Raising a lower bound with cutting planes, one fixed square at a time: the π electrons of formaldoxime with its C–H5 bond stretched to 1.50 Å

Formaldoxime (CH₃NO, SMILES C=NO), with its C–H5 bond stretched from 1.08 to 1.50 Å. Bond lengths in Å: C–N 1.26. We keep 4 electrons in 3 localized RHF/cc-pVDZ orbitals, and freeze the other 20. Filled in the mean field: 1 = p(O), 2 = π(C–N). Empty: 3 = π*(C–N).

Let a_p and b_p remove an up and a down electron from orbital p, and E_pq = a_p†a_q + b_p†b_q. Then H = Σ h_pq E_pq + ½ Σ (pq|rs) (E_pq E_rs − δ_qr E_ps) is defined by these rounded integrals, with h_pq = h_qp and (pq|rs) = (qp|rs) = (rs|pq). Any others are set to zero. That can drop small repulsion integrals, apart from their mean field, which we add to h. With that and the rounding, this H is only a model of the active space. Energies are in millihartree.
h11 = −1865, h22 = −1559, h33 = −1207, h12 = −103, h13 = −42, h23 = 159
(11|11) = 755, (11|22) = 290, (11|33) = 300, (22|22) = 514, (22|33) = 508, (33|33) = 532
(12|12) = 5, (13|13) = 22, (23|23) = 153
(11|12) = 10, (11|13) = 84, (11|23) = −57, (22|12) = 4, (22|13) = −33, (22|23) = −44, (33|13) = −34, (33|23) = −27
(12|23) = −24, (13|23) = −7

E₀ is the lowest energy of this finite-basis H for 4 electrons with total spin 0. ⟨H⟩ is linear in the moments γ_pq = ⟨E_pq⟩ and Γ(pq|rs) = ⟨E_pq E_rs⟩ − δ_qr γ_ps, the spin-free one- and two-electron reduced density matrices (RDMs). As H is real, we can take the state to be real, with γ_pq = γ_qp and Γ(pq|rs) = Γ(rs|pq) = Γ(qp|sr). Minimizing ⟨H⟩ over all values of the moments that meet a chosen set of necessary conditions is a semidefinite program, and gives a lower bound (the variational 2-RDM method, or bootstrap).

Our operators are the excitations E_pq, the triplet excitations M_pq = √6 b_p†a_q, the singlet pairs S_pq = b_q a_p + b_p a_q, the triplet pairs T_pq = √6 a_q a_p, the hole pairs S† and T†, and c_p = √2 a_p and c†. The square roots only clear fractions. Averaging a state over all directions of its spin leaves γ and Γ unchanged, so we always do so, for trial states too. Then γ and Γ determine the averages of our operators' products. Normal ordering gives
⟨E_pq†E_rs⟩ = δ_pr γ_qs + Γ(qp|rs)
⟨M_pq†M_rs⟩ = 3δ_pr γ_qs − Γ(qp|rs) − 2Γ(qs|rp)
⟨S_pq†S_rs⟩ = Γ(pr|qs) + Γ(ps|qr)
⟨T_pq†T_rs⟩ = Γ(pr|qs) − Γ(ps|qr)
For holes, add 2δ_pq w_rs + 2δ_rs w_pq − δ_ps w_rq − δ_rq w_ps to each Γ(pq|rs), where w = δ − γ.

The N-representability conditions that we impose are:
- Sum rules, two for the number of electrons and one for the total spin: R = Σ γ_pp − 4, R_pq = Σ_r Γ(pq|rr) − 3γ_pq and V_pq = Σ_r Γ(pr|rq) are zero.
- Box bounds: 0 ≤ γ_pp ≤ 2, 0 ≤ Γ(pp|qq) ≤ 4, and any other γ is within ±1 and Γ within ±2.
- ⟨A†A⟩ ≥ 0 for each single operator A above.
- The square O†O has ⟨O†O⟩ ≥ 0 for every real combination O of the operators in a chosen basis, so that their moment matrix ⟨A†B⟩ is positive semidefinite. It has a block for each type of operator, and the constant 1 counts as type E. Complete blocks give the P (S, T), Q (S†, T†) and G (E, M) conditions. With only two holes, Q alone would already be exact.

This H is small enough to diagonalize, so we do that first. To make a trial state, we take the main kets of the exact lowest state, and optimize and round their amplitudes. This trial state, which we don't normalize, gives an upper bound. In its kets, pq creates the singlet pair a_p†b_q† + a_q†b_p†, and pp creates a_p†b_p†.
ψ = 100|11 22⟩ − 21|11 33⟩ − 3|12 33⟩ − 2|22 33⟩
Its energy is U ≈ −4461.503, and its correlation energy, counted from its first ket, is 33. The orbitals hold 2.00, 1.91 and 0.09 electrons. By the gap we mean U minus the lower bound, and by a gain or loss a rise or fall of the lower bound. We also solve with complete blocks beforehand, and use that bound and E₀ to judge our progress and decide when to stop.

We start with an empty basis. The bound is then −5889.

Instead of enlarging the basis, we now add cutting planes: single conditions ⟨O†O⟩ ≥ 0, in which O has up to 5 terms with fixed coefficients. The problem is then a linear program. The most violated cut on a few operators is the lowest eigenvector of their moment matrix at the minimizer. We also try 1 − θ times that matrix plus θ times the trial state's, which favours an O that nearly annihilates ψ. The eigenvectors are scaled and rounded to integers.

If the square averages to −v at the minimizer and to s in ψ, then moving the minimizer a fraction v/(v + s) of the way to ψ satisfies the cut. So its gain has the ceiling gap × v/(v + s). At each step we search all the operators, in the basis or not, for small sets that give a violated cut, and shortlist up to ten by cheap estimates that use ψ. We make their cuts for θ = 0, 0.5, 0.8 and 0.95, and discard any that the minimizer satisfies. We try the rest by solving again, and keep the best. Those that we show or work through are picked afterwards: the winner, and a random sample that favours cuts from the same set. Choices are made before rounding, and ties or very near ties are broken arbitrarily. Gains, losses and computed bounds follow from the rounded gaps, so a very small gain or loss shows as zero. Moments, matrix entries, weights and other diagnostics are each rounded from unrounded values, so they can disagree in the last digits, or show as zero when small. Numbers are computed in floating point unless they are called proved. Proved bounds are rounded outwards, and the windows between them come from the printed numbers, as do percentages. By the minimizer we mean the optimal moments, taken near their analytic centre if they aren't unique.

The dual solution is a certificate: it writes ⟨H⟩ as the bound plus nonnegative terms, such as weighted squares. A term's slack is its value in ψ, so the slacks add up to the gap and show where the bound, or ψ, falls short. In a tight certificate, an operator's square can therefore have a large weight only if the operator nearly annihilates ψ. A certificate's split into squares isn't unique, so squares that we quote in different places can come from different splits.

Step 1. The gap is 1427. We try 14 cuts, and show 5.
The minimizer has Γ(11|13) = −2 (0.00 in ψ; coefficient 168 in ⟨H⟩, counting every term with this moment) and γ13 = 0.67 (0.00 in ψ; coefficient −84 in ⟨H⟩). For A = M11 and B = M13,
⟨A†A⟩ = 3γ11 − 3Γ(11|11) = 0
⟨A†B⟩ = 3γ13 − 3Γ(11|13) = 8, ⟨B†B⟩ = 3γ33 − 2Γ(11|33) − Γ(13|31) = 0
In ψ, these entries are 0.01; 0, 0.01.
θ | O | ⟨O†O⟩ | in ψ | ceiling | gain
0 | A − B | −16 | <0.1 | 1427 | 568
0 | M11 − M12 − M13 | −40 | <0.1 | 1427 | 182
0.8 | 2 M11 − 2 M13 − M33 | −88 | 0.1 | 1425 | 410
0.5 | 2 S13 − 2 S33 − S22 − S23 | −80 | 1.6 | 1399 | 358
0 | S13 − S22 − S33 | −20 | 2.5 | 1268 | 240
We keep the square of M11 − M13. Since M13 puts an electron into the nearly full p(O), it nearly annihilates ψ, and its square averages to only 0.0075 there.

Step 2. The gap is 859. We try 24 cuts, and show 6.
Terms with most slack, taking at most one from each block: 153(2 + Γ(23|23)) has 245; 104(1 − γ12) has 103.
The minimizer has Γ(12|32) = 2 (0.00 in ψ; coefficient −48 in ⟨H⟩) and Γ(23|33) = −2 (0.00 in ψ; coefficient −54 in ⟨H⟩). For A = E12, B = E23 and C = E33,
⟨A†A⟩ = γ22 + Γ(12|21) = 0
⟨A†B⟩ = Γ(12|32) = 2, ⟨B†B⟩ = γ33 + Γ(23|32) = 0
⟨A†C⟩ = Γ(12|33) = 2, ⟨B†C⟩ = Γ(23|33) = −2, ⟨C†C⟩ = γ33 + Γ(33|33) = 0
In ψ, these entries are 0.00; 0, 0.09; 0.03, 0, 0.18.
θ | O | ⟨O†O⟩ | in ψ | ceiling | gain
0 | A − B − C | −12 | 0.2 | 845 | 246
0.8 | 2 E12 + 2 E21 − 2 E23 − 2 E33 − E32 | −126 | 1.4 | 850 | 314
0.8 | M12 + M13 + M22 | −36 | <0.1 | 859 | 119
0.95 | 3 S23 + 3 S33 + 2 S13 − S12 | −170 | 3.3 | 843 | 180
0.95 | 4 S33 + S22 | −28 | 0.2 | 853 | 267
0.95 | 4 S22† + S33† | −28 | 0.1 | 856 | 267
We keep the square of 2 E12 + 2 E21 − 2 E23 − 2 E33 − E32. To see why E23 and E32 go together, note that E23|11 33⟩ = E32|11 22⟩. These kets have amplitudes −21 and 100 in ψ, so they cancel in E23 + 0.21 E32. Its square averages to 0.0017 in ψ, against 0.086 for E23 alone.

Step 3. The gap is 545. We try 19 cuts, and show 5.
Terms with most slack: 137(2 + Γ(23|23)) has 220; 28(2 + Γ(13|32)) has 56; 26(2 − Γ(12|12)) has 52.
The minimizer has Γ(23|23) = −2 (−0.40 in ψ; coefficient 153 in ⟨H⟩). For A = M23 and B = M32,
⟨A†A⟩ = 3γ33 − 2Γ(22|33) − Γ(23|32) = 0
⟨A†B⟩ = −3Γ(23|23) = 6, ⟨B†B⟩ = 3γ22 − 2Γ(22|33) − Γ(23|32) = 6
In ψ, these entries are 0.258; 1.204, 5.73.
θ | O | ⟨O†O⟩ | in ψ | ceiling | gain
0 | 2A − B | −18 | 1.9 | 493 | 206
0.8 | 3A − B | −30 | 0.8 | 531 | 229
0.95 | 4A − B | −42 | 0.2 | 542 | 241
0.95 | 3 E23 − 2 E11 + 2 E22 + E32 | −70 | 1.0 | 537 | 50
0.95 | M22 − M23 | −14 | 0.3 | 534 | 30
We keep the square of 4 M23 − M32. Note that M23|11 33⟩ = −M32|11 22⟩. These kets have amplitudes −21 and 100 in ψ, so they cancel in M23 − 0.21 M32. Its square averages to 0.0052 in ψ, against 0.26 for M23 alone.

Step 4. The gap is 304. We try 14 cuts, and show 6.
Terms with most slack: 28(2 + Γ(13|32)) has 56; 26(2 − Γ(12|12)) has 52; 22(2 + Γ(13|13)) has 43.
The minimizer has Γ(13|32) = −2 (−0.01 in ψ; coefficient −14 in ⟨H⟩) and γ12 = 1 (0.01 in ψ; coefficient −206 in ⟨H⟩). For A = S13† and B = S23†,
⟨A†A⟩ = 2 − γ11 − γ33 + Γ(11|33) + Γ(13|31) = 0
⟨A†B⟩ = −γ12 + Γ(12|33) + Γ(13|32) = −2, ⟨B†B⟩ = 2 − γ22 − γ33 + Γ(22|33) + Γ(23|32) = 0
In ψ, these entries are 0; 0, 0.
θ | O | ⟨O†O⟩ | in ψ | ceiling | gain
0 | A + B | −4.0 | 0 | 304 | 28
0 | E13 + E23 | −4.0 | 0.06 | 300 | 63
0 | M12 + M21 + M22 | −30 | 0.3 | 301 | 44
0.8 | M12 − M33 | −6.0 | <0.01 | 304 | 28
0.95 | M22 − M23 | −13 | 0.3 | 297 | 28
0.95 | 2 T23 − T13 | −12 | 0.1 | 301 | 37
We keep the square of E13 + E23. Since E23 puts an electron into the nearly full π(C–N), it nearly annihilates ψ, and its square averages to only 0.086 there.

Step 5. The gap is 241.4. We try 13 cuts, and show 6.
The minimizer has Γ(11|12) = −2 (0.01 in ψ; coefficient 20 in ⟨H⟩) and Γ(12|12) = 2 (0.01 in ψ; coefficient 5 in ⟨H⟩). For A = M11, B = M12 and C = M21,
⟨A†A⟩ = 3γ11 − 3Γ(11|11) = 0
⟨A†B⟩ = 3γ12 − 3Γ(11|12) = 8, ⟨B†B⟩ = 3γ22 − 2Γ(11|22) − Γ(12|21) = 0
⟨A†C⟩ = −3Γ(11|12) = 6, ⟨B†C⟩ = −3Γ(12|12) = −6, ⟨C†C⟩ = 3γ11 − 2Γ(11|22) − Γ(12|21) = 0
In ψ, these entries are 0.01; 0.00, 0.00; −0.04, −0.02, 0.25.
θ | O | ⟨O†O⟩ | in ψ | ceiling | gain
0 | A − B − C | −40 | 0.3 | 240 | 40.0
0.5 | E11 + E21 − E22 − E32 | −19 | 2.2 | 216 | 44.8
0 | E12 − E21 | −4.0 | 0.08 | 237 | 53.7
0 | M12 + M21 | −12 | 0.2 | 237 | 53.7
0.5 | M12 + M21 + M22 | −32 | 0.3 | 239 | 32.0
0.5 | S11† − S22† | −8.0 | 0.14 | 237 | 53.7
We keep the square of E12 − E21.

Step 6. The gap is 187.7. We try 17 cuts, and show 7.
Terms with most slack: 22(2 + Γ(13|13)) has 43; 14(2 − Γ(13|23)) has 27; 13(2 − Γ(11|23)) has 27.
The minimizer has Γ(11|23) = 2 (0.00 in ψ; coefficient −114 in ⟨H⟩) and Γ(22|23) = −2 (0.00 in ψ; coefficient −88 in ⟨H⟩). For A = E23, B = E11 and C = E22,
⟨A†A⟩ = γ33 + Γ(23|32) = 0
⟨A†B⟩ = Γ(11|23) = 2, ⟨B†B⟩ = γ11 + Γ(11|11) = 4
⟨A†C⟩ = γ23 + Γ(22|23) = −1.33, ⟨B†C⟩ = Γ(11|22) = 4, ⟨C†C⟩ = γ22 + Γ(22|22) = 4
In ψ, these entries are 0.09; 0, 3.99; 0, 3.825, 3.83.
θ | O | ⟨O†O⟩ | in ψ | ceiling | gain
0 | 3A − 2B + 2C | −40 | 1.5 | 181 | 36.6
0.5 | B − C − A | −6.7 | 0.26 | 181 | 35.6
0.95 | 3 E21 + 2 E11 − 2 E22 | −56 | 1.4 | 183 | 28.0
0 | M11 − M12 | −16 | <0.1 | 188 | 32.0
0 | M13 − M22 + M23 + M32 + M33 | −72 | 8.0 | 169 | 28.7
0.95 | 2 M22 − 2 M23 + M21 | −92 | 1.5 | 185 | 53.7
0.5 | 2 S11† + S33† | −12 | 3.5 | 145 | 33.0
We keep the square of 2 M22 − 2 M23 + M21.

Step 7. The gap is 134.0. We try 22 cuts, and show 7.
Terms with most slack: 22(2 + Γ(13|13)) has 43; 14(2 − Γ(13|23)) has 27; 7.7(2 − Γ(11|23)) has 15.
The minimizer has Γ(13|13) = −2 (−0.04 in ψ; coefficient 22 in ⟨H⟩) and Γ(13|31) = −0.93 (−0.09 in ψ; coefficient 22 in ⟨H⟩). For A = E13 and B = E31,
⟨A†A⟩ = γ33 + Γ(13|31) = 0
⟨A†B⟩ = Γ(13|13) = −2, ⟨B†B⟩ = γ11 + Γ(13|31) = 1.07
In ψ, these entries are 0.0025; −0.038, 1.91.
θ | O | ⟨O†O⟩ | in ψ | ceiling | gain
0 | A + B | −2.9 | 1.8 | 83 | 23.8
0.5 | 2A + B | −6.9 | 1.8 | 106 | 34.8
0.8 | 4A + B | −15 | 1.6 | 121 | 39.9
0.95 | 11A + B | −43 | 1.4 | 130 | 42.8
0 | M11 − M12 | −14 | <0.1 | 134 | 6.8
0.8 | 4 M13 − M31 | −45 | 4.9 | 121 | 39.9
0.5 | S12† − S13† − S22† − S33† | −32 | 2.2 | 125 | 18.8
We keep the square of 11 E13 + E31.

Step 8. The gap is 91.2. We try 25 cuts, and show 7.
Terms with most slack: 14(2 − Γ(13|23)) has 27; 7.6(2 − Γ(11|23)) has 15; 12(1 − γ13) has 12.
The minimizer has Γ(13|23) = 2 (0.06 in ψ; coefficient −14 in ⟨H⟩). For A = S12† and B = S33†,
⟨A†A⟩ = 2 − γ11 − γ22 + Γ(11|22) + Γ(12|21) = 0
⟨A†B⟩ = 2Γ(13|23) = 4, ⟨B†B⟩ = 4 − 4γ33 + 2Γ(33|33) = 3.30
In ψ, these entries are 0.003; 0.11, 3.82.
θ | O | ⟨O†O⟩ | in ψ | ceiling | gain
0 | 2A − B | −13 | 3.4 | 72 | 19.5
0.8 | 4A − B | −29 | 3.0 | 83 | 16.8
0.95 | 10A − B | −77 | 1.9 | 89 | 3.4
0.95 | 4 E12 + 4 E23 + E32 | −72 | 0.1 | 91 | 9.2
0.5 | 2 E13 − E32 | −6.3 | 1.7 | 72 | 19.5
0 | M11 − M12 | −15 | <0.1 | 91 | 6.9
0.8 | 3 S33 − S12 + S22 | −32 | 1.8 | 86 | 24.8
We keep the square of 3 S33 − S12 + S22. Note that S33|11 33⟩ = S22|11 22⟩. These kets have amplitudes −21 and 100 in ψ, so they cancel in S33 + 0.21 S22. Its square averages to 0.0085 in ψ, against 0.18 for S33 alone.

Step 9. The gap is 66.4. We try 16 cuts, and show 5.
Terms with most slack: 8.1(2 − Γ(11|23)) has 16; 9.2(1 − γ13) has 9.
The minimizer has Γ(12|22) = −1.78 (0.00 in ψ; coefficient 8 in ⟨H⟩) and γ12 = 0.74 (0.01 in ψ; coefficient −206 in ⟨H⟩). For A = M21 and B = M22,
⟨A†A⟩ = 3γ11 − 2Γ(11|22) − Γ(12|21) = 0
⟨A†B⟩ = 3γ12 − 3Γ(12|22) = 7.57, ⟨B†B⟩ = 3γ22 − 3Γ(22|22) = 0.65
In ψ, these entries are 0.25; 0.04, 0.01.
θ | O | ⟨O†O⟩ | in ψ | ceiling | gain
0 | A − B | −14 | 0.2 | 65 | 3.0
0.5 | M11 + M23 | −11 | 0.3 | 65 | 6.9
0.95 | M12 + M13 | −11 | <0.1 | 66 | 6.9
0.5 | 2 S13 − S12 | −13 | 2.3 | 56 | 9.7
0.5 | 3 T23 − 2 T13 + T12 | −31 | 6.4 | 55 | 13.4
We keep the square of 3 T23 − 2 T13 + T12.

Step 10. The gap is 53.0. We try 11 cuts, and show 6.
The minimizer has Γ(22|23) = −2 (0.00 in ψ; coefficient −88 in ⟨H⟩) and Γ(13|22) = 2 (0.00 in ψ; coefficient −66 in ⟨H⟩). For A = M21, B = M22 and C = M23,
⟨A†A⟩ = 3γ11 − 2Γ(11|22) − Γ(12|21) = 0
⟨A†B⟩ = 3γ12 − 3Γ(12|22) = 4.08, ⟨B†B⟩ = 3γ22 − 3Γ(22|22) = 1.06
⟨A†C⟩ = 3γ13 − Γ(12|23) − 2Γ(13|22) = −5.80, ⟨B†C⟩ = 3γ23 − 3Γ(22|23) = 6, ⟨C†C⟩ = 3γ33 − 2Γ(22|33) − Γ(23|32) = 1.06
In ψ, these entries are 0.25; 0.04, 0.01; 0, 0, 0.26.
θ | O | ⟨O†O⟩ | in ψ | ceiling | gain
0 | A − B + C | −30 | 0.4 | 52 | 1.0
0.95 | 2 M11 + M23 | −19 | 0.3 | 52 | 12.2
0.5 | M12 + M13 | −11 | <0.1 | 53 | 14.4
0 | 2 M12 + 2 M13 + M32 | −74 | 5.1 | 50 | 21.7
0 | S12 − S13 | −5.6 | 2.0 | 39 | 14.9
0.5 | S12† − S13† | −7.3 | <0.01 | 53 | 14.4
We keep the square of 2 M12 + 2 M13 + M32.

Step 11. The gap is 31.3. We try 12 cuts, and show 3.
The minimizer has Γ(12|22) = 2 (0.00 in ψ; coefficient 8 in ⟨H⟩) and Γ(11|12) = −1.84 (0.01 in ψ; coefficient 20 in ⟨H⟩). For A = S11†, B = S12† and C = S22†,
⟨A†A⟩ = 4 − 4γ11 + 2Γ(11|11) = 0
⟨A†B⟩ = −2γ12 + 2Γ(11|12) = −2.87, ⟨B†B⟩ = 2 − γ11 − γ22 + Γ(11|22) + Γ(12|21) = 0.32
⟨A†C⟩ = 2Γ(12|12) = 0.65, ⟨B†C⟩ = −2γ12 + 2Γ(12|22) = 4.81, ⟨C†C⟩ = 4 − 4γ22 + 2Γ(22|22) = 0
In ψ, these entries are 0.00; 0.00, 0.00; 0.02, −0.02, 0.17.
θ | O | ⟨O†O⟩ | in ψ | ceiling | gain
0 | A + B − C | −16 | 0.2 | 31 | 4.1
0.5 | E11 + E12 − E22 | −8.2 | 0.22 | 30 | 3.5
0.95 | 2 M11 − M21 | −20 | 0.4 | 31 | 2.9
We keep the square of S11† + S12† − S22†.

Steps 12 to 20, showing only what we keep:
step | gap | θ | O | ⟨O†O⟩ | in ψ | ceiling | gain
12 | 27.22 | 0.5 | 4 E23 − E11 | −12 | 5.4 | 18.8 | 2.56
13 | 24.66 | 0 | M12 + M21 + M23 | −24 | 0.5 | 24.2 | 1.87
14 | 22.79 | 0 | M12 + M21 | −4.2 | 0.21 | 21.7 | 0.84
15 | 21.95 | 0 | E12 − E33 | −1.8 | 0.13 | 20.5 | 0.28
16 | 21.67 | 0.5 | 10 M13 + M32 | −9.0 | 3.0 | 16.3 | 1.36
17 | 20.31 | 0 | M12 + M13 | −1.1 | 0.01 | 20.1 | 2.25
18 | 18.06 | 0.5 | 9 T23 − 6 T13 + T12 | −13 | 11 | 9.8 | 1.91
19 | 16.15 | 0.95 | 4 S13† − 4 S22† − S33† | −67 | 0.1 | 16.1 | 1.67
20 | 14.48 | 0.5 | 5 S22† + S33† | −2.4 | 0.01 | 14.4 | 1.51

With 20 cuts, the bound is −4474.47 and the gap is 12.97. We stop here to keep the program small. These are the cuts' weights in the final certificate, and what each is now worth:
step | gain when added | weight now | loss if removed now
1 | 568 | 39 | 615
2 | 314 | 2.9 | 189.4
3 | 241 | 5.1 | 32.3
4 | 63 | 8.8 | 30.0
5 | 53.7 | 0 | 0.00
6 | 53.7 | 0.012 | 0.16
7 | 42.8 | 1.0 | 42.1
8 | 24.8 | 0 | 0.00
9 | 13.4 | 0 | 0.00
10 | 21.7 | 0.031 | 0.03
11 | 4.1 | 1.5 | 12.42
12 | 2.56 | 0.11 | 1.07
13 | 1.87 | 2.0 | 8.69
14 | 0.84 | 0 | 0.00
15 | 0.28 | 0 | 0.00
16 | 1.36 | 0.23 | 1.01
17 | 2.25 | 4.0 | 4.84
18 | 1.91 | 0.21 | 3.28
19 | 1.67 | 0.028 | 1.76
20 | 1.51 | 0.90 | 1.51
Putting the cuts' terms into the basis instead (26 more operators), so that the solver can choose the coefficients, leaves a gap of 0.065.

Completing every block, which gives all of P, Q and G, would leave a gap of 0.065. Adding the T1 and T2 conditions as well, ⟨O†O + OO†⟩ ≥ 0 for every cubic O, would leave 0.065.

For a proof in whole numbers, we take the conditions that we chose, and leave out operators or split blocks wherever that loses little. We then search for whole numbers near their sum-of-squares certificate for 100⟨H⟩, by lattice reduction and simulated annealing, having found nothing good enough for 2⟨H⟩, 4⟨H⟩, 10⟨H⟩, 20⟨H⟩ or 40⟨H⟩.

Single squares, with |O|² = O†O: 286|2 E12 + 2 E21 − 2 E23 − 2 E33 − E32|² + 899|E13 + E23|² + 100|11 E13 + E31|² + 12|4 E23 − E11|² + 3925|M11 − M13|² + 512|4 M23 − M32|² + 23|10 M13 + M32|² + 409|M12 + M13|² + 2|2 M12 + 2 M13 + M32|² + 198|M12 + M21 + M23|² + 21977|S23†|² + 2533|S13†|² + 20308|S11†|² + 150|S11† + S12† − S22†|² + 3|4 S13† − 4 S22† − S33†|² + 91|5 S22† + S33†|² + 21|9 T23 − 6 T13 + T12|²
Sum rules: −76117 R + 12905 R11 + 6866 R12 − 5408 R13 + 17550 R22 − 9384 R23 + 27042 R33 − 4308 V11 − 5466 V12 − 1342 V13 + 3204 V22 + 582 V23 − 1774 V33
Subtract the averages of all these from 100⟨H⟩. For example, these coefficients of 100⟨H⟩ split as follows:
γ12: −20600 = −20598 (sum rules) − 2 (remainder)
Γ(12|21): 500 = 1604 (single squares) − 1104 (sum rules)
Γ(13|13): 2200 = 2200 (single squares)
Γ(13|31): 2200 = 8282 (single squares) − 6082 (sum rules)
Γ(23|23): 15300 = 15300 (single squares)
The remainder is −445984 − 730γ11 − 2γ12 − 22γ13 + 2γ23 + 3γ33 + 12Γ(12|32) − 22Γ(12|33) − 6Γ(13|22) + 4Γ(13|23) − 2Γ(13|33) + 2Γ(22|23) + 384Γ(22|33) − 30Γ(23|33), which by the box bounds is at least −447626.
So E₀ ≥ −447626/100. The computed bound was −4474.47, so this shorter proof gives up 1.79.

With the trial state, we have proved −4476.26 ≤ E₀ ≤ −4461.50, a window of 14.76, or 45% of ψ's correlation energy. Our earlier diagonalization gave E₀ ≈ −4461.57, so the lower bound is off by 14.69 and the upper by 0.07.